Bounds on the spin states of two spin-3/2 ions joined by a ligand at 80°

The cluster has eight orbitals and 10 electrons, with model parameters in eV:
- ions A and B: orbitals d₁, d₂ and d₃ at ε = −17; U = 8, J = 1
- ligand L: orbitals x and y at ε = −8; U = 4, J = 0.8
Each atom has Σ εᵢnᵢ + U Σ nᵢ↑nᵢ↓, plus Kanamori's (U − 5J/2)nᵢnⱼ − 2J Sᵢ·Sⱼ + J(c†ᵢ↑c†ᵢ↓cⱼ↓cⱼ↑ + h.c.) for each pair of its orbitals. The hopping −t Σσ (c†ᵢσ cⱼσ + h.c.) has t = 0.64 for A(d₁)–L(x); t = −0.64 for B(d₁)–L(x); t = 0.77 for A(d₁)–L(y) and B(d₁)–L(y); t = 0.1 for A(d₁)–B(d₁).

E(S) is this finite model's lowest energy with total spin S, measured from −88 eV, the rounded minimum without hopping. Which spin is lowest, and how much of the Hilbert space does a proof need?

Bounds are rounded outwards (lower ones down, upper ones up, after a tiny safety margin that can shift even round values). Differences and percentages come from the printed numbers.

Write n(s) for an atom with n electrons and spin s. The atomic multiplets used below are
- A and B: 2(1) at −29; 2(0) at −27; 3(3/2) at −36; 3(1/2) at −33; 4(1) at −33; 4(0) at −31
- L: 2(1) at −14.4; 2(0) at −12.8 and −11.2; 3(1/2) at −16; 4(0) at −16

Sort the states of spin S into classes by the multiplet on each atom, merging classes that differ by a symmetry of the bond pattern. If a state's parts have lengths xₖ, then ⟨H⟩ ≥ Σ fₖxₖ² − 2Σ τₖₗxₖxₗ, where fₖ is class k's atomic energy and τₖₗ, for l < k, is the norm of the hopping between two classes. So this comparison matrix's lowest eigenvalue bounds E(S) from below. H also conserves the parity of the electron count in each of {A(d₁), L(x), L(y), B(d₁)}, A(d₂), A(d₃), B(d₂) and B(d₃), so each parity sector can have its own matrix, and E(S) is at least the least of their bounds. Numerically a lowest state lies in (even, odd, odd, odd, odd) for S = 0 and 3. There the matrix has 13 classes for S = 0 and three classes for S = 3. Hopping within a class lowers f by the amount shown.

class | A L B | f | τ to earlier rows, S = 0 | τ to earlier rows, S = 3 | x² at the bound, S = 3 | true weight
1 | 3(3/2) 4(0) 3(3/2) | 0 | – | – | 0.838 | 0.844
2 | 4(1) 3(1/2) 3(3/2) | 3 | 1.42 to 1, 0.0333 within | 1.42 to 1, 0.100 within | 0.157 | 0.152
3 | 3(1/2) 4(0) 3(1/2) | 6 | – | no such state | – | –
4 | 4(1) 3(1/2) 3(1/2) | 6 | 0.0943 to 2, 1.42 to 3, 0.0333 within | no such state | – | –
5 | 4(1) 2(1) 4(1) | 7.6 | 0.818 to 2, 1.16 to 4 | 1.42 to 2 | 0.005 | 0.004
6 | 4(0) 3(1/2) 3(1/2) | 8 | 1.42 to 3, 0.100 to 4, 0.100 within | no such state | – | –
7 | 4(1) 2(0) 4(1) | 9.2 | 1.16 to 2, 0.818 to 4 | no such state | – | –
8 | 4(1) 2(1) 4(0) | 9.6 | 1.00 to 4, 1.00 to 6 | no such state | – | –
9 | 4(1) 4(0) 2(1) | 10 | 0.163 to 1, 1.16 to 2, 0.115 to 3, 0.818 to 4 | no such state | – | –
10 | 4(1) 2(0) 4(1) | 10.8 | 1.16 to 2, 0.818 to 4 | no such state | – | –
11 | 4(0) 2(0) 4(0) | 13.2 | 1.42 to 6 | no such state | – | –
12 | 4(0) 4(0) 2(0) | 14 | 0.200 to 3, 1.42 to 6 | no such state | – | –
13 | 4(0) 2(0) 4(0) | 14.8 | 1.42 to 6 | no such state | – | –

With their entries unrounded, the matrices' lowest eigenvalues are at least −0.6604 and −0.6134. Next, keep all states below a cut in f. Alone they give an upper bound. Keeping their coupling to the rest, whose own block is replaced by floors from its comparison matrix, gives a lower bound. For S = 3 the cuts keep 1, 13, 22 and 28 of 28 states. The last row is a verified diagonalization, and the others took 19 s in all.

method | E(0) | E(1) | E(2) | E(3)
classes by charge alone | ≥ −1.2235 | ≥ −1.2319 | ≥ −0.9814 | ≥ −0.6259
classes by multiplet | ≥ −0.6835 | ≥ −0.8735 | ≥ −0.8631 | ≥ −0.6259
classes by multiplet and parity | ≥ −0.6604 | ≥ −0.7556 | ≥ −0.7610 | ≥ −0.6134
cut at 1 eV | [−0.661, 0.001] | [−0.756, 0.001] | [−0.761, 0.001] | [−0.614, 0.001]
cut at 6 eV | [−0.6371, −0.5619] | [−0.6479, −0.5625] | [−0.6005, −0.5638] | [−0.5996, −0.5656]
cut at 10 eV | [−0.5939, −0.5928] | [−0.5949, −0.5939] | [−0.5968, −0.5962] | [−0.5996, −0.5995]
cut at 16 eV | [−0.5939, −0.5938] | [−0.5949, −0.5948] | [−0.5968, −0.5967] | [−0.5996, −0.5995]
all states | [−0.59388, −0.59387] | [−0.59483, −0.59482] | [−0.59673, −0.59672] | [−0.59957, −0.59956]

For S = 3 the multiplet bound in the sector shown misses the last row's upper end by 0.01384 eV, or 2.3% of |E(3)|, which measures the gain from hopping. Making the true state's couplings between classes all negative changes nothing, so the slack comes from its parts not attaining the norms and floors. The ground state is a septet, and the quintet is 2.83 to 2.85 meV higher. Given its upper bound, the rows down to the cut at 10 eV already exclude the other spins shown. Comparing the bounds by multiplet and parity with each other would wrongly favour S = 2. Successive intervals from S = 0 are in the ratio 1 : 2.00 : 2.99, where a Heisenberg coupling gives 1 : 2 : 3 and pure double exchange gives equal ones.

With every hopping scaled, the bound by multiplet and parity and a numerical eigenvector give these brackets.

factor | E(0) | E(1) | E(2) | E(3) | width/|E(3)|
0.25 | [−0.04218, −0.04150] | [−0.0427, −0.0414] | [−0.0427, −0.0414] | [−0.04177, −0.04148] | 0.70%
0.5 | [−0.1685, −0.1616] | [−0.176, −0.161] | [−0.176, −0.161] | [−0.1644, −0.1622] | 1.4%
1.5 | [−1.439, −1.203] | [−1.834, −1.206] | [−1.800, −1.212] | [−1.255, −1.220] | 2.9%
2 | [−2.462, −1.924] | [−3.366, −1.929] | [−3.175, −1.939] | [−2.015, −1.953] | 3.2%